Raising a lower bound a few operators at a time: 7 electrons in 5 orbitals of nitrogen dioxide with its N–O3 bond stretched to 1.35 Å

Nitrogen dioxide (NO₂, SMILES O=N[O], with its heavy atoms numbered from the left), with its N–O3 bond stretched from 1.18 to 1.35 Å. It lies in the xy plane. Bond lengths in Å: O1–N 1.18. We keep 7 electrons in 5 localized ROHF/cc-pVDZ orbitals of the doublet, and freeze the other 16. Filled in the mean field: 1 = σ(N–O3), 2 = π(O1–N), 3 = πz(O1–N). Half filled: 4 = σ*(O1–N–O3). Empty: 5 = πz*(O1–N–O3).

Let a_p and b_p remove an up and a down electron from orbital p, and E_pq = a_p†a_q + b_p†b_q. Then H = Σ h_pq E_pq + ½ Σ (pq|rs) (E_pq E_rs − δ_qr E_ps) is defined by these rounded integrals, with h_pq = h_qp and (pq|rs) = (qp|rs) = (rs|pq). Any others are set to zero. That can drop small repulsion integrals, apart from their mean field, which we add to h. With that and the rounding, this H is only a model of the active space. Energies are in millihartree.
h11 = −3969, h22 = −3658, h33 = −3652, h44 = −3181, h55 = −3290, h12 = −67, h14 = 39, h24 = −14, h35 = 25
(11|11) = 791, (11|22) = 377, (11|33) = 388, (11|44) = 527, (11|55) = 536, (22|22) = 653, (22|33) = 586, (22|44) = 463, (22|55) = 489, (33|33) = 628, (33|44) = 441, (33|55) = 525, (44|44) = 533, (44|55) = 497, (55|55) = 569
(12|12) = 15, (13|13) = 16, (14|14) = 55, (15|15) = 44, (23|23) = 27, (24|24) = 116, (25|25) = 15, (34|34) = 13, (35|35) = 152, (45|45) = 26
(11|12) = 36, (11|14) = 38, (11|24) = 107, (11|35) = −129, (22|12) = −11, (22|14) = −13, (22|24) = −97, (22|35) = 87, (33|12) = −7, (33|14) = −14, (33|24) = −70, (33|35) = 85, (44|12) = −9, (44|14) = −27, (44|24) = 55, (44|35) = −48, (55|12) = 2, (55|14) = −15, (55|24) = 27, (55|35) = −44
(12|14) = 24, (12|24) = 2, (12|35) = −8, (13|15) = −25, (13|23) = −2, (13|25) = 2, (13|34) = −5, (13|45) = 11, (14|24) = −17, (14|35) = 11, (15|25) = −6, (15|34) = 10, (15|45) = −18, (23|25) = 9, (23|34) = −5, (23|45) = −15, (24|35) = −106, (25|34) = −12, (25|45) = 6, (34|45) = −8

E₀ is the lowest energy of this finite-basis H for N↑ = 4 up and N↓ = 3 down electrons. Write u_p = a_p†a_p and d_p = b_p†b_p for the occupations. ⟨H⟩ is linear in the moments, the expectation values of normal-ordered products, which make up the reduced density matrices (RDMs). As H is real, we can take the state to be real, so that a product and its adjoint have the same moment. Minimizing ⟨H⟩ over all values of the moments that meet a chosen set of necessary conditions is a semidefinite program, and gives a lower bound (the variational 2-RDM method, or bootstrap).

The N-representability conditions that we impose are:
- Sum rules: ⟨(N↑ − 4)X⟩ = ⟨(N↓ − 3)X⟩ = 0, where X is 1, a_p†a_q or b_p†b_q.
- Box bounds: a product of occupations has a moment between 0 and 1, and any other moment is within ±0.5.
- ⟨A†A⟩ ≥ 0 for each single operator A that is a product of one or two creators or annihilators.
- The square O†O has ⟨O†O⟩ ≥ 0 for every real combination O of the operators in a chosen basis, so that their moment matrix ⟨A†B⟩ is positive semidefinite. It has a block for each way of changing N↑ and N↓: a†a (with b†b and 1), a†b, b†a, aa, ba, bb, a†a†, a†b†, b†b†, a, b, a† and b†. Complete blocks give the P (pair), Q (hole pair) and G (particle–hole) conditions.

This H is small enough to diagonalize, so we do that first. To make a trial state, we take the main kets of the exact lowest state, and optimize and round their amplitudes. This trial state, which we don't normalize, gives an upper bound. In its kets, pq creates the singlet pair a_p†b_q† + a_q†b_p†, pp creates a_p†b_p†, and a lone p creates a_p†.
ψ = 100|11 22 33 4⟩ − 15|11 22 55 4⟩ − 9|11 35 44 2⟩ + 5|11 22 34 5⟩ − 4|11 33 44 2⟩ − 4|11 44 55 2⟩ + 2|11 23 44 5⟩ + 2|11 33 55 2⟩ − 2|11 33 55 4⟩ − 2|22 33 55 1⟩ − 2|22 33 55 4⟩ − |13 22 44 5⟩
Its energy is U ≈ −15746.000, and its correlation energy, counted from its first ket, is 45. The orbitals hold 2.00, 1.98, 1.93, 1.02 and 0.07 electrons. By the gap we mean U minus the lower bound, and by a gain or loss a rise or fall of the lower bound. We also solve with complete blocks beforehand, and use that bound and E₀ to judge our progress and decide when to stop.

We start from 10 operators, and add 45 by a quick search that, after each solve, takes the candidate with the highest estimated gain per operator. That gives this basis:
Complete blocks: a†b†, b†b†
Block a†a: a1†a4, a1†a5, a2†a3, a2†a4
Block a†b: a2†b3, a2†b5, a4†b3, a4†b5
Block b†a: b2†a3, b2†a5, b4†a5
Block ba: b2a3, b4a3, b2a5, b4a5
Block a†a†: a1†a5†, a2†a3†, a2†a5†, a3†a4†, a4†a5†
The bound is then −15815.6.

At each step we look for single operators or small groups that would rule out the current minimizer, and shortlist them, mainly by cheap estimates that use ψ. We try each candidate by solving again, and keep the one that raises the bound most per operator. Those that we show or work through are picked afterwards: the winner, and a sample that favours large gains and violations. Choices are made before rounding, and ties or very near ties are broken arbitrarily. Gains, losses and computed bounds follow from the rounded gaps, so a very small gain or loss shows as zero. Moments, matrix entries, weights and other diagnostics are each rounded from unrounded values, so they can disagree in the last digits, or show as zero when small. Numbers are computed in floating point unless they are called proved. Proved bounds are rounded outwards, and the windows between them come from the printed numbers, as do percentages. By the minimizer we mean the optimal moments, taken near their analytic centre if they aren't unique.

In tables, O combines the new operators, and perhaps some already in the basis, so that its square has a negative average at the minimizer.

Steps 1 to 3, showing only what we keep:
step | gap | add | O | ⟨O†O⟩ | in ψ | gain
1 | 69.6 | a1†a3† | a1†a3† + a4†a5† | −1.0 | 0 | 7.0
2 | 62.6 | b5a4 | b5a4 + b4a5 | −0.41 | 0.047 | 6.9
3 | 55.7 | a5†a4 | a2†a3 − 0.4 a5†a4 | −0.25 | 0.15 | 2.7

Step 4. The gap is 53.0. We try 29 candidates, and show 7.
The off-diagonal moments that lower the minimizer's energy most, relative to ψ, are ⟨a3†b3†b5a5⟩ = −0.24 (−0.14 in ψ; coefficient 304 in ⟨H⟩, counting every term with this moment), ⟨b2†b3†b5b4⟩ = 0.23 (0.08 in ψ; coefficient −188 in ⟨H⟩) and ⟨a3†b2†b4a5⟩ = 0.22 (0.10 in ψ; coefficient −212 in ⟨H⟩).
Gains from some candidates: a3†a2 → 2.0; a3†a4 → 1.0; a5†b4 → 1.8; a2a1, a4a1 and a5a3 → 2.2; a2a1 and a5a3 → 1.3; a1†a2† and a3†a5† → 2.0; a1†a4† and a3†a5† → 1.0.
A larger group can help where its members can't. So when progress is slow, we may also add many of a block's operators at once, and repeatedly drop those that the certificate needs least. Of the groups along the way that are small enough for one step (never over 14) and keep over 15% of the gain that the pruning starts with, we take the one that gains most per operator. Blocks that are hardly violated or lack fewer than four operators are left out. A dash means that the operators added gain too little to be worth pruning, or that pruning left no such group.
block | lowest eigenvalue if complete | missing operators | gain from all | group left by pruning | its gain | per operator
a†a | −0.68 | 46 | 52.1 | a3†a5, a5†a3, d2, b2†b4, b3†b5, b4†b2, b5†b3 | 38.0 | 5.4
a†b | −0.15 | 21 | 4.9 | a3†b5, a5†b3, a5†b4 | 2.1 | 0.70
aa | −0.35 | 10 | 2.3 | – | – | –
ba | −0.11 | 20 | 3.1 | – | – | –
a†a† | −0.71 | 4 | 3.3 | – | – | –
We keep a3†a5, a5†a3, d2, b2†b4, b3†b5, b4†b2 and b5†b3.

Steps 5 to 7, showing only what we keep:
step | gap | add | O | ⟨O†O⟩ | in ψ | gain
5 | 15.03 | a5†b4 | a4†b5 − a5†b4 | −0.44 | 0.008 | 3.83
6 | 11.20 | 1 | b3†b5 + 0.37 d2 + 0.2 a5†a3 − 0.1 b4†b2 − 0.34 | −0.0032 | 0.0052 | 2.36
7 | 8.84 | a3†a2 | a1†a5 − a3†a2 | −1.0 | 0.04 | 1.96

The dual solution is a certificate: it writes ⟨H⟩ as the bound plus nonnegative terms, such as weighted squares. A term's slack is its value in ψ, so the slacks add up to the gap and show where the bound, or ψ, falls short. In a tight certificate, an operator's square can therefore have a large weight only if the operator nearly annihilates ψ. A certificate's split into squares isn't unique, so squares that we quote in different places can come from different splits. If a square averages to −v at the minimizer, forcing it up to zero should raise the bound by about kv²/2, where k is its stiffness. A new operator often gains more than that, since it allows other squares too. One extra solve gives the stiffness of every square: 1/k = gᵀ(∇²Φ)⁻¹g, where g is the gradient of that average with respect to the independent moments, and Φ = −μ Σ log det is the interior-point solver's barrier, summed over the blocks and scalar inequalities, at the central path's point with μ = gap/200.

Step 8. The gap is 6.88. We try 29 candidates, and show 6.
Terms with most slack, taking at most one from each block: the square of a3†a5 + 0.78 b3†b5 − 0.68 b2†b4 + 0.57 d2 + … with weight 235 has 1.4; the square of a1†b4† − a1†b1† + 0.44 a1†b2† + 0.38 a5†b3† + … with weight 191 has 1.4; 2.0(0.5 + ⟨a1†a4†a5a3⟩) has 1.0.
Off the diagonal, the energy is lowered most by ⟨u3b3†b5⟩ = −0.024 (0.003 in ψ; coefficient 170 in ⟨H⟩), ⟨b2†b3†b5b4⟩ = 0.104 (0.084 in ψ; coefficient −188 in ⟨H⟩), ⟨u2b3†b5⟩ = −0.007 (0.015 in ψ; coefficient 174 in ⟨H⟩) and ⟨d2b3†b5⟩ = −0.015 (0.007 in ψ; coefficient 156 in ⟨H⟩).
add | lowest eigenvector of the enlarged matrix | eigenvalue −v | eigenvector's square in ψ | k | kv²/2 | gain
a3†a4 | 0.7 a1†a5 − 0.7 a3†a4 + … | −0.48 | 0.017 | 120 | 14 | 1.01
d3 | 0.6 a3†a5 − 0.6 b2†b4 + 0.3 d3 − 0.2 + … | −0.0040 | 0.0011 | 57000 | 0.46 | 1.14
d5 | 0.7 a3†a5 − 0.5 b2†b4 − 0.4 d5 + 0.2 b5†b3 + … | −0.010 | 0.0017 | 6700 | 0.34 | 0.82
a4†b4, a5†b5 | 0.8 a4†b4 − 0.6 a5†b5 | −0.016 | 0.0045 | 16000 | 2.0 | 0.63
a4a1, a5a3 | 0.9 a5a3 + 0.4 a4a1 | −0.20 | 0.15 | 210 | 4.2 | 0.75
a1†a4†, a3†a5† | 0.7 a1†a4† + 0.7 a3†a5† | −0.50 | 0 | 120 | 15 | 1.00
We keep d3, which counts the down electrons in πz(O1–N). To see why d3 and the constant go together, note that d3|11 22 33 4⟩ = |11 22 33 4⟩. So this ket of ψ is annihilated by d3 − 1. Its square averages to 0.033 in ψ, against 1.0 for d3 alone. The new certificate has d3 in the square of a3†a5 − 0.85 b2†b4 + 0.33 d3 − 0.59 + …, with weight 221.

Step 9. The gap is 5.74. We try 29 candidates, and show 9.
(a) The minimizer has ⟨a1†a4†a5a3⟩ = −0.5 (0.00 in ψ; coefficient 2 in ⟨H⟩), ⟨u4⟩ = 0.99, ⟨u5⟩ = 0.05, ⟨u1u5⟩ = 0.05 and ⟨u3u4⟩ = 0.95. For O = a1†a5 − a3†a4,
⟨O†O⟩ = [⟨u5⟩ − ⟨u1u5⟩] + [⟨u4⟩ − ⟨u3u4⟩] + 2⟨a1†a4†a5a3⟩ = 0.00 + 0.04 − 1.00 = −0.96, against 0.04 in ψ.
Adding a3†a4 would give the enlarged matrix the lowest eigenvalue −0.48, whose eigenvector's square has stiffness 140, which suggests a gain of 16, except that a gain can't exceed the gap. It gains 1.00.
(b) The minimizer has ⟨u3⟩ = 0.96, ⟨u1u3⟩ = 0.96 and ⟨u4u5⟩ = 0.04. For O = a1†a3 + 0.4 a5†a4,
⟨O†O⟩ = [⟨u3⟩ − ⟨u1u3⟩] + 0.16[⟨u4⟩ − ⟨u4u5⟩] + 0.8⟨a1†a4†a5a3⟩ = 0.00 + 0.15 − 0.40 = −0.25, against 0.15 in ψ.
Adding a1†a3 would give eigenvalue −0.22 and stiffness 270, so we expect 6.5, except that a gain can't exceed the gap. It gains 0.93.
Gains from other candidates: a4†a5 → 0.23; b4†b5 → 0.25; a1†b5 → 0.26; a4†b4 and a5†b5 → 0.50; a4a1 and a5a3 → 0.74; a1†a4† and a3†a5† → 1.00; a2†a4† and a3†a5† → 0.30.
We keep a3†a4, which moves an electron from σ*(O1–N–O3) to πz(O1–N).

Step 10. The gap is 4.74. We try 30 candidates, and show 7.
Slack in each block or other part of the certificate, leaving out any that rounds to zero: box bounds 0.02, single operators 0.28, a†a 0.99, a†b 0.17, ba 0.49, a†b† 2.34, b†b† 0.45.
Terms with most slack: the square of a1†b1† − 0.98 a1†b4† − 0.43 a1†b2† − 0.41 a4†b1† + … with weight 216 has 1.2; the square of a3†a5 + 0.93 b3†b5 − 0.66 b2†b4 − 0.63 + … with weight 227 has 0.6.
Off the diagonal, the energy is lowered most by ⟨b2†b3†b5b4⟩ = 0.102 (0.084 in ψ; coefficient −188 in ⟨H⟩), ⟨u3b3†b5⟩ = −0.013 (0.003 in ψ; coefficient 170 in ⟨H⟩), ⟨u2b3†b5⟩ = 0.002 (0.015 in ψ; coefficient 174 in ⟨H⟩) and ⟨d2b3†b5⟩ = −0.003 (0.007 in ψ; coefficient 156 in ⟨H⟩).
The minimizer has ⟨a2†b5†b4a5⟩ = −0.040 (0.00 in ψ; coefficient 12 in ⟨H⟩), ⟨d4⟩ = 0.028, ⟨d5⟩ = 0.03, ⟨u2d4⟩ = 0.026 and ⟨u5d5⟩ = 0.02. For O = a2†b4 − 0.9 a5†b5,
⟨O†O⟩ = [⟨d4⟩ − ⟨u2d4⟩] + 0.81[⟨d5⟩ − ⟨u5d5⟩] + 1.8⟨a2†b5†b4a5⟩ = 0.002 + 0.008 − 0.072 = −0.062, against 0.0066 in ψ.
Adding a2†b4 and a5†b5 would give eigenvalue −0.033 and stiffness 690, so we expect 0.38. They gain 0.32, though neither helps alone.
Other candidates:
add | eigenvector | −v | in ψ | k | kv²/2 | gain
a2†a5 | 0.8 a2†a5 + 0.6 a3†a4 + 0.04 a1†a5 + 0.03 a2†a3 + … | −0.035 | 0.012 | 670 | 0.41 | 0.24
u3 | 0.8 b3†b5 + 0.4 u3 − 0.2 d3 − 0.2 + … | −0.0029 | 0.0014 | 50000 | 0.21 | 0.55
a3†b2 | 0.8 a5†b4 − 0.4 a3†b2 − 0.3 a2†b3 + 0.2 a4†b5 + … | −0.0065 | 0.00059 | 16000 | 0.34 | 0.33
a4†b4, a5†b5 | 0.8 a4†b4 − 0.7 a5†b5 | −0.014 | 0.0046 | 16000 | 1.6 | 0.51
a5†b1 | 0.9 a4†b5 − 0.3 a2†b3 − 0.2 a5†b4 + 0.03 a5†b1 + … | −0.00069 | 0.00032 | 140000 | 0.03 | 0.08
a2†a4†, a3†a5† | 0.7 a2†a4† − 0.7 a3†a5† | −0.053 | 0 | 520 | 0.73 | 0.29
We keep u3, which counts the up electrons in πz(O1–N). The new certificate has u3 in the square of b3†b5 + 0.84 a3†a5 + 0.25 u3 − 0.61 + …, with weight 231.

Step 11. The gap is 4.19. We try 29 candidates, and show 9.
(a) The minimizer has ⟨a1†b4†b5a5⟩ = 0.025 (0.000 in ψ; coefficient −36 in ⟨H⟩), ⟨d4⟩ = 0.027, ⟨d5⟩ = 0.034, ⟨u1d5⟩ = 0.034 and ⟨u5d4⟩ = 0.025. For O = a1†b5 + a5†b4,
⟨O†O⟩ = [⟨d5⟩ − ⟨u1d5⟩] + [⟨d4⟩ − ⟨u5d4⟩] − 2⟨a1†b4†b5a5⟩ = 0.000 + 0.002 − 0.050 = −0.048, against 0.010 in ψ.
Adding a1†b5 would give eigenvalue −0.024 and stiffness 810, so we expect 0.23. It gains 0.27.
(b) The minimizer has ⟨a2†a4†a5a3⟩ = 0.052 (0.00 in ψ; coefficient −6 in ⟨H⟩), ⟨u4⟩ = 0.99, ⟨u5⟩ = 0.052, ⟨u2u5⟩ = 0.049 and ⟨u3u4⟩ = 0.95. For O = a2†a5 + 0.7 a3†a4,
⟨O†O⟩ = [⟨u5⟩ − ⟨u2u5⟩] + 0.49[⟨u4⟩ − ⟨u3u4⟩] − 1.4⟨a2†a4†a5a3⟩ = 0.003 + 0.020 − 0.073 = −0.050, against 0.019 in ψ.
Adding a2†a5 would give eigenvalue −0.035 and stiffness 680, so we expect 0.42. It gains 0.23.
(c) The minimizer has ⟨a2†b5†b4a5⟩ = −0.038 (0.00 in ψ; coefficient 12 in ⟨H⟩), ⟨u2d5⟩ = 0.033, ⟨u3d2⟩ = 0.95, ⟨a2†b5†b2a3⟩ = 0.00 and ⟨a3†b2†b4a5⟩ = 0.10. For O = b4a5 + 0.8 b5a2 − 0.1 b2a3,
⟨O†O⟩ = ⟨u5d4⟩ + 0.64⟨u2d5⟩ + 0.01⟨u3d2⟩ + 1.6⟨a2†b5†b4a5⟩ − 0.2⟨a3†b2†b4a5⟩ − 0.16⟨a2†b5†b2a3⟩ = 0.025 + 0.021 + 0.010 − 0.061 − 0.020 + 0.000 = −0.025, against 0.025 in ψ.
Adding b5a2 would give eigenvalue −0.021 and stiffness 910, so we expect 0.20. It gains 0.31.
Gains from other candidates: a4†a5 → 0.22; b1†b4 → 0.04; b4†b5 → 0.22; a2†b4, a4†b4 and a5†b5 → 0.71; a4†b4 and a5†b5 → 0.42; a2†a4† and a3†a5† → 0.28.
We keep b5a2, which takes a pair from π(O1–N) and πz*(O1–N–O3). Since b5a2 takes an electron from the nearly empty πz*(O1–N–O3), it nearly annihilates ψ, and its square averages to only 0.032 there. The new certificate has b5a2 in the square of b4a5 + 0.61 b5a4 + 0.26 b2a5 + 0.21 b5a2 + …, with weight 33, and its cross terms with b5a2 supply 8.3 of the coefficient 54 of ⟨d5a2†a4⟩ in ⟨H⟩.

Step 12. The gap is 3.88. We try 29 candidates, and show 7.
The minimizer has ⟨a1†b5†b4a5⟩ = 0.022 (0.000 in ψ; coefficient −36 in ⟨H⟩), ⟨u5⟩ = 0.048, ⟨d5⟩ = 0.035, ⟨u1u5⟩ = 0.046 and ⟨d4d5⟩ = 0.012. For O = a1†a5 − 0.6 b4†b5,
⟨O†O⟩ = [⟨u5⟩ − ⟨u1u5⟩] + 0.36[⟨d5⟩ − ⟨d4d5⟩] − 1.2⟨a1†b5†b4a5⟩ = 0.0020 + 0.0083 − 0.0264 = −0.0161, against 0.0087 in ψ.
Adding b4†b5 would give eigenvalue −0.013 and stiffness 720, so we expect 0.06. It gains 0.13.
Other candidates:
add | eigenvector | −v | in ψ | k | kv²/2 | gain
a2†a5 | 0.8 a2†a5 + 0.5 a3†a4 + 0.03 a2†a3 + 0.03 a1†a5 + … | −0.022 | 0.011 | 710 | 0.17 | 0.16
a1†b5 | 0.7 a1†b5 + 0.7 a5†b4 + … | −0.025 | 0.0047 | 790 | 0.25 | 0.26
a3†b2 | 0.8 a5†b4 − 0.4 a3†b2 − 0.2 a2†b3 − 0.2 a4†b3 + … | −0.0052 | 0.00047 | 15000 | 0.20 | 0.26
b5a1 | 0.8 b4a5 − 0.4 b5a1 + 0.4 b5a4 + 0.2 b2a5 + … | −0.0083 | 0.012 | 1300 | 0.04 | 0.08
b3a4 | 0.8 b4a5 + 0.5 b5a4 + 0.2 b2a5 − 0.05 b3a4 + … | −0.0020 | 0.0067 | 27000 | 0.05 | 0.07
a2†a4†, a3†a5† | 0.7 a2†a4† − 0.7 a3†a5† | −0.037 | 0 | 490 | 0.34 | 0.20
We keep a1†b5, which moves an electron from πz*(O1–N–O3) to σ(N–O3) and flips its spin. Since a1†b5 puts an electron into the nearly full σ(N–O3), it nearly annihilates ψ, and its square averages to only 0.0004 there. The new certificate has a1†b5 in the square of a1†b5 + 0.73 a4†b5 − 0.29 a2†b3 + 0.1 a5†b4 + …, with weight 99, and its cross terms with a1†b5 supply −20 of the coefficient −36 of ⟨a1†b4†b5a5⟩ in ⟨H⟩.

Step 13. The gap is 3.62. We try 30 candidates, and show 8.
(a) The minimizer has ⟨a2†a4†a5a3⟩ = 0.039 (0.00 in ψ; coefficient −6 in ⟨H⟩), ⟨u4⟩ = 0.99, ⟨u5⟩ = 0.047, ⟨u2u5⟩ = 0.045 and ⟨u3u4⟩ = 0.96. For O = a2†a5 + 0.6 a3†a4,
⟨O†O⟩ = [⟨u5⟩ − ⟨u2u5⟩] + 0.36[⟨u4⟩ − ⟨u3u4⟩] − 1.2⟨a2†a4†a5a3⟩ = 0.002 + 0.011 − 0.047 = −0.034, against 0.014 in ψ.
Adding a2†a5 would give eigenvalue −0.024 and stiffness 720, so we expect 0.21. It gains 0.18.
(b) The minimizer has ⟨a2†a4†a5a3⟩ = 0.04 (0.00 in ψ; coefficient −6 in ⟨H⟩). For A = a2†a3, B = a1†a3 and C = a5†a4,
⟨A†A⟩ = ⟨u3⟩ − ⟨u2u3⟩ = 0.00168
⟨A†B⟩ = −⟨u3a1†a2⟩ = −0.00098, ⟨B†B⟩ = ⟨u3⟩ − ⟨u1u3⟩ = 0.0013
⟨A†C⟩ = ⟨a2†a4†a5a3⟩ = 0.0393, ⟨B†C⟩ = ⟨a1†a4†a5a3⟩ = 0, ⟨C†C⟩ = ⟨u4⟩ − ⟨u4u5⟩ = 0.95
So O = A + 0.5B − 0.04C has ⟨O†O⟩ = −0.00060, against 0.0022 in ψ.
Adding a1†a3 would give eigenvalue −0.00052 and stiffness 110000, so we expect 0.01. It gains 0.04.
(c) The minimizer has ⟨u5d4⟩ = 0.024 (0.016 in ψ). For A = a5†b4 and B = a3†b2,
⟨A†A⟩ = ⟨d4⟩ − ⟨u5d4⟩ = 0.0032
⟨A†B⟩ = −⟨a3†b4†b2a5⟩ = 0.0141, ⟨B†B⟩ = ⟨d2⟩ − ⟨u3d2⟩ = 0.026
So O = A − 0.5B has ⟨O†O⟩ = −0.0044, against 0.00045 in ψ.
Adding a3†b2 would give eigenvalue −0.0050 and stiffness 10000, so we expect 0.13. It gains 0.30.
Gains from other candidates: a4†a5 → 0.17; b1†b3 → 0.07; b3†b2 → 0.07; b5a1 → 0.11; a2†a4† and a3†a5† → 0.22.
We keep a3†b2, which moves an electron from π(O1–N) to πz(O1–N) and flips its spin. The new certificate has a3†b2 in the square of a5†b4 − 0.73 a3†b2 − 0.67 a2†b3 − 0.33 a4†b3 + …, with weight 53.

Step 14. The gap is 3.32. We try 30 candidates.
Terms with most slack: the square of a1†b1† − 0.42 a1†b4† − 0.39 a1†b2† − 0.38 a4†b1† + … with weight 374 has 0.8; the square of a3†a5 + 0.92 b3†b5 − 0.64 b2†b4 − 0.68 + … with weight 242 has 0.5.
Off the diagonal, the energy is lowered most by ⟨u2b3†b5⟩ = 0.004 (0.015 in ψ; coefficient 174 in ⟨H⟩), ⟨u3b3†b5⟩ = −0.007 (0.003 in ψ; coefficient 170 in ⟨H⟩) and ⟨d2b3†b5⟩ = −0.003 (0.007 in ψ; coefficient 156 in ⟨H⟩).
As a check, we then solve for each operator not yet in block a†a, with these gains: u1 → 0.00; a1†a2 → 0.02; a1†a3 → 0.03; a2†a1 → 0.00; u2 → 0.00; a2†a5 → 0.17; a3†a1 → 0.00; a4†a1 → 0.00; a4†a2 → 0.00; a4†a3 → 0.07; u4 → 0.00; a4†a5 → 0.17; a5†a1 → 0.00; a5†a2 → 0.00; u5 → 0.00; d1 → 0.18; b1†b2 → 0.14; b1†b3 → 0.06; b1†b4 → 0.09; b1†b5 → 0.05; b2†b1 → 0.03; b2†b3 → 0.06; b2†b5 → 0.04; b3†b1 → 0.00; b3†b2 → 0.05; b3†b4 → 0.03; b4†b1 → 0.22; b4†b3 → 0.00; d4 → 0.13; b4†b5 → 0.25; b5†b1 → 0.02; b5†b2 → 0.01; b5†b4 → 0.05; d5 → 0.09.
The best of these is also the best of our candidates. We keep b4†b5, which moves an electron from πz*(O1–N–O3) to σ*(O1–N–O3). The new certificate has b4†b5 in the square of a2†a3 + 0.77 a1†a5 − 0.19 b4†b5 − 0.04 a5†a4 + …, with weight 74, and its cross terms with b4†b5 supply −22 of the coefficient −36 of ⟨a1†b5†b4a5⟩ in ⟨H⟩.

Step 15. The gap is 3.07. We try 29 candidates, and show 6.
Slack by part: box bounds 0.03, single operators 0.26, a†a 0.69, a†b 0.05, ba 0.43, a†b† 1.24, b†b† 0.37.
The minimizer has ⟨a2†a4†a5a3⟩ = 0.039 (0.00 in ψ; coefficient −6 in ⟨H⟩), ⟨u2⟩ = 0.998, ⟨u5⟩ = 0.049, ⟨u2u3⟩ = 0.960 and ⟨u4u5⟩ = 0.041. For O = a4†a5 − 0.7 a3†a2,
⟨O†O⟩ = [⟨u5⟩ − ⟨u4u5⟩] + 0.49[⟨u2⟩ − ⟨u2u3⟩] − 1.4⟨a2†a4†a5a3⟩ = 0.008 + 0.019 − 0.055 = −0.028, against 0.021 in ψ.
Adding a4†a5 would give eigenvalue −0.023 and stiffness 800, so we expect 0.21. It gains 0.19.
Other candidates:
add | eigenvector | −v | in ψ | k | kv²/2 | gain
a2†a5 | 0.8 a2†a5 + 0.5 a3†a4 + 0.05 b4†b5 − 0.05 a1†a5 + … | −0.024 | 0.011 | 700 | 0.20 | 0.13
b4†b1 | 0.8 b3†b5 + 0.4 a3†a5 + 0.03 b4†b1 − 0.3 + … | −0.0011 | 0.0016 | 110000 | 0.07 | 0.21
a5†b1 | 0.7 a1†b5 + 0.5 a5†b4 − 0.4 a4†b5 − 0.04 a5†b1 + … | −0.0010 | 0.00060 | 130000 | 0.07 | 0.13
b3a4 | 0.9 b4a5 + 0.4 b5a4 + 0.2 b2a5 − 0.05 b3a4 + … | −0.0021 | 0.0050 | 44000 | 0.10 | 0.10
a2†a4†, a3†a5† | 0.7 a2†a4† − 0.7 a3†a5† | −0.039 | 0 | 500 | 0.38 | 0.17
We keep b4†b1, which moves an electron from σ(N–O3) to σ*(O1–N–O3).

Step 16. The gap is 2.859. We try 29 candidates, and show 11.
(a) The minimizer has ⟨a2†a4†a5a3⟩ = 0.037 (0.00 in ψ; coefficient −6 in ⟨H⟩), ⟨u4⟩ = 0.99, ⟨u5⟩ = 0.049, ⟨u2u5⟩ = 0.047 and ⟨u3u4⟩ = 0.95. For O = a2†a5 + 0.6 a3†a4,
⟨O†O⟩ = [⟨u5⟩ − ⟨u2u5⟩] + 0.36[⟨u4⟩ − ⟨u3u4⟩] − 1.2⟨a2†a4†a5a3⟩ = 0.002 + 0.014 − 0.044 = −0.028, against 0.014 in ψ.
Adding a2†a5 would give eigenvalue −0.022 and stiffness 710, so we expect 0.17. It gains 0.123.
(b) The minimizer has ⟨a2†a4†a5a3⟩ = 0.04 (0.00 in ψ; coefficient −6 in ⟨H⟩) and ⟨d1d5⟩ = 0.0330 (0.0313 in ψ). For A = b1†b5, B = a2†a3 and C = a5†a4,
⟨A†A⟩ = ⟨d5⟩ − ⟨d1d5⟩ = 0.0006
⟨A†B⟩ = ⟨a2†b5†b1a3⟩ = 0.0000, ⟨B†B⟩ = ⟨u3⟩ − ⟨u2u3⟩ = 0.0017
⟨A†C⟩ = ⟨a4†b1†b5a5⟩ = 0.029, ⟨B†C⟩ = ⟨a2†a4†a5a3⟩ = 0.037, ⟨C†C⟩ = ⟨u4⟩ − ⟨u4u5⟩ = 0.95
So O = A + 0.8B − 0.06C has ⟨O†O⟩ = −0.0019, against 0.0024 in ψ.
Adding b1†b5 would give eigenvalue −0.0019 and stiffness 72000, so we expect 0.13. It gains 0.184.
(c) The minimizer has ⟨a4†b5†b4a5⟩ = −0.013 (0.000 in ψ; coefficient 52 in ⟨H⟩), ⟨d4⟩ = 0.027, ⟨d5⟩ = 0.034, ⟨u4d4⟩ = 0.023 and ⟨u5d5⟩ = 0.028. For O = a4†b4 − 0.9 a5†b5,
⟨O†O⟩ = [⟨d4⟩ − ⟨u4d4⟩] + 0.81[⟨d5⟩ − ⟨u5d5⟩] + 1.8⟨a4†b5†b4a5⟩ = 0.0040 + 0.0049 − 0.0234 = −0.0145, against 0.0086 in ψ.
Adding a4†b4 and a5†b5 would give eigenvalue −0.0078 and stiffness 9200, so we expect 0.28. They gain 0.201, though neither helps alone.
Gains from other candidates: a1†a3 → 0.029; a4†a5 → 0.165; b2†b1 → 0.051; b3†b2 → 0.051; b5†b1 → 0.073; a1†b3 → 0.047; b3a2 → 0.030; b3a4 → 0.114.
We keep b1†b5, which moves an electron from πz*(O1–N–O3) to σ(N–O3). The new certificate has b1†b5 in the square of a2†a3 + 0.97 b1†b5 + 0.88 a1†a5 − 0.05 a5†a4 + …, with weight 59, and its cross terms with b1†b5 supply −5.8 of the coefficient −36 of ⟨a4†b1†b5a5⟩ in ⟨H⟩.

Step 17. The gap is 2.675. We try 29 candidates, and show 10.
add | eigenvector | −v | in ψ | k | kv²/2 | gain
a1†a3 | 0.7 a2†a3 + 0.5 b1†b5 + 0.4 a1†a3 + 0.2 a1†a5 + … | −0.00022 | 0.00080 | 260000 | 0.006 | 0.025
a2†a5 | 0.9 a2†a5 + 0.5 a3†a4 + 0.08 b4†b5 − 0.06 a1†a5 + … | −0.012 | 0.0084 | 500 | 0.036 | 0.048
a4†a5 | 0.8 a4†a5 − 0.4 a3†a2 + 0.3 b4†b5 + 0.07 a1†a5 + … | −0.012 | 0.011 | 610 | 0.044 | 0.086
a5†a1 | b1†b5 + 0.2 a2†a3 − 0.05 a1†a5 + 0.03 a5†a1 + … | −0.00090 | 0.00044 | 320000 | 0.13 | 0.139
b4†b3 | a1†a5 − 0.2 b4†b5 − 0.1 b1†b5 + 0.021 b4†b3 + … | −0.00033 | 0.0013 | 110000 | 0.006 | 0.011
d5 | 0.6 a3†a5 − 0.5 d5 − 0.3 b2†b4 − 0.3 d3 + … | −0.0035 | 0.0012 | 8300 | 0.051 | 0.111
a3†b1 | 0.7 a2†b3 + 0.4 a3†b2 + 0.3 a4†b3 − 0.09 a3†b1 + … | −0.00027 | 0.00019 | 280000 | 0.010 | 0.033
a4†b4, a5†b5 | 0.7 a4†b4 − 0.7 a5†b5 | −0.0079 | 0.0048 | 9000 | 0.28 | 0.205
b3a4 | 0.9 b4a5 + 0.4 b5a4 + 0.2 b2a5 − 0.05 b3a4 + … | −0.0021 | 0.0044 | 47000 | 0.10 | 0.112
a2†a4†, a3†a5† | 0.7 a2†a4† − 0.7 a3†a5† | −0.026 | 0 | 300 | 0.10 | 0.073
We keep a5†a1, which moves an electron from σ(N–O3) to πz*(O1–N–O3). Note that b1†b5|22 33 55 4⟩ = a5†a1|11 22 33 4⟩. These kets have amplitudes −2 and 100 in ψ, so they cancel in b1†b5 + 0.02 a5†a1. Its square averages to 0.00038 in ψ, against 0.00076 for b1†b5 alone. The new certificate has a5†a1 in the square of b1†b5 + 0.31 a2†a3 + 0.09 a1†a5 + 0.03 a5†a1 + …, with weight 272, and its cross terms with a5†a1 supply 17 of the coefficient 88 of ⟨a1†b1†b5a5⟩ in ⟨H⟩.

With 23 operators added, the bound is −15748.536 and the gap is 2.536. We stop here to keep the program small.

Gains from completing one block: a†a → 1.620; a†b → 0.997; b†a → 0.000; aa → 0.000; ba → 0.370; bb → 0.000; a†a† → 0.097.
Completing every block, which gives all of P, Q and G, would leave a gap of 0.842. Adding the T1 and T2 conditions as well, ⟨O†O + OO†⟩ ≥ 0 for every cubic O, would leave 0.404.

To see which of the first 16 choices still matter, we take each out of the final basis in turn:
operators | gain when added | loss if removed now
a1†a3† | 7.0 | 0.105
b5a4 | 6.9 | 5.22
a5†a4 | 2.7 | 3.04
a3†a5, a5†a3, d2, b2†b4, b3†b5, b4†b2, b5†b3 | 38.0 | 44.2
a5†b4 | 3.83 | 3.56
1 | 2.36 | 3.63
a3†a2 | 1.96 | 0.141
d3 | 1.14 | 0.338
a3†a4 | 1.00 | 0.99
u3 | 0.55 | 0.429
b5a2 | 0.31 | 0.254
a1†b5 | 0.26 | 0.402
a3†b2 | 0.30 | 0.428
b4†b5 | 0.25 | 0.240
b4†b1 | 0.21 | 0.371
b1†b5 | 0.184 | 0.323

A cheaper search takes the candidate with the highest score per operator at each step, without trying the others. Let −v be the lowest eigenvalue that the candidate's block would have at the minimizer, and s the average in ψ of that eigenvector's square. From the same start, each score picks up to 13 operators, and stops sooner if it finds no candidate that fits. These are its picks, and the gap after each:
By the violation v: a1†a3† → 62.6; a3†a2 → 60.7; a3†a4 → 59.7; a2†a5 → 56.7; a5†b4 → 50.6; b5a4 → 48.1; b4†b5 → 47.4; a1†b5 → 47.1; a4†a5 → 46.6; a3†a5, a5†a3, b3†b5 and b4†b2 → 31.1.
By the relative violation v/(v + s): a1†a3† → 62.6; a5†b4 → 56.5; a3†a2 → 54.6; a3†a4 → 53.6; a2†a5 → 50.6; b5a4 → 48.1; a1†b5 → 47.7; a5†b1 → 47.4; a3†b2 → 46.7; b4†b5 → 46.4; a4†a5 → 45.9; a3†b1 → 45.9; a1†b3 → 45.6.
By their product v²/(v + s): a1†a3† → 62.6; a3†a2 → 60.7; a3†a4 → 59.7; a2†a5 → 56.7; a5†b4 → 50.6; b5a4 → 48.1; b4†b5 → 47.4; a1†b5 → 47.1; a4†a5 → 46.6; a3†a5, a5†a3, b3†b5 and b4†b2 → 31.1.
The search above, which also added many operators at once and pruned them, left 6.88 after 13 operators.

The sum-of-squares certificate for the conditions that we chose, rounded to rational numbers and verified in exact arithmetic, proves E₀ ≥ −15748.536. These are some of its main squares:
weight | operator | slack
973 | a1†b1† + 0.06 a4†b4† + 0.06 a2†b1† + 0.05 a1†b4† + … | 0.18
361 | a3†b3† + 0.22 a3†b5† + 0.22 a5†b3† + 0.14 a5†b5† + … | 0.004
271 | a3†b2† − 0.18 a3†b4† − 0.1 a5†b4† + 0.07 a5†b2† + … | 0.01
258 | a3†a5 + 0.8 b3†b5 − 0.67 b2†b4 − 0.68 + … | 0.46
195 | b2†b3† + 0.21 b3†b4† + 0.2 b1†b3† − 0.09 b4†b5† + … | 0.01
43 | b3†b5 + 0.48 b2†b4 − 0.46 a1†a4 − 0.3 d3 + … | 0.04
Note that a3†b3†|11 22 55 4⟩ = a5†b5†|11 22 33 4⟩. These kets have amplitudes −15 and 100 in ψ, so they cancel in a3†b3† + 0.15 a5†b5†. Its square averages to 0.0020 in ψ, against 0.023 for a3†b3† alone.

With the trial state, we have proved −15748.536 ≤ E₀ ≤ −15746.000, a window of 2.536, or 5.6% of ψ's correlation energy. Our earlier diagonalization gave E₀ ≈ −15746.404, so the lower bound is off by 2.132 and the upper by 0.404.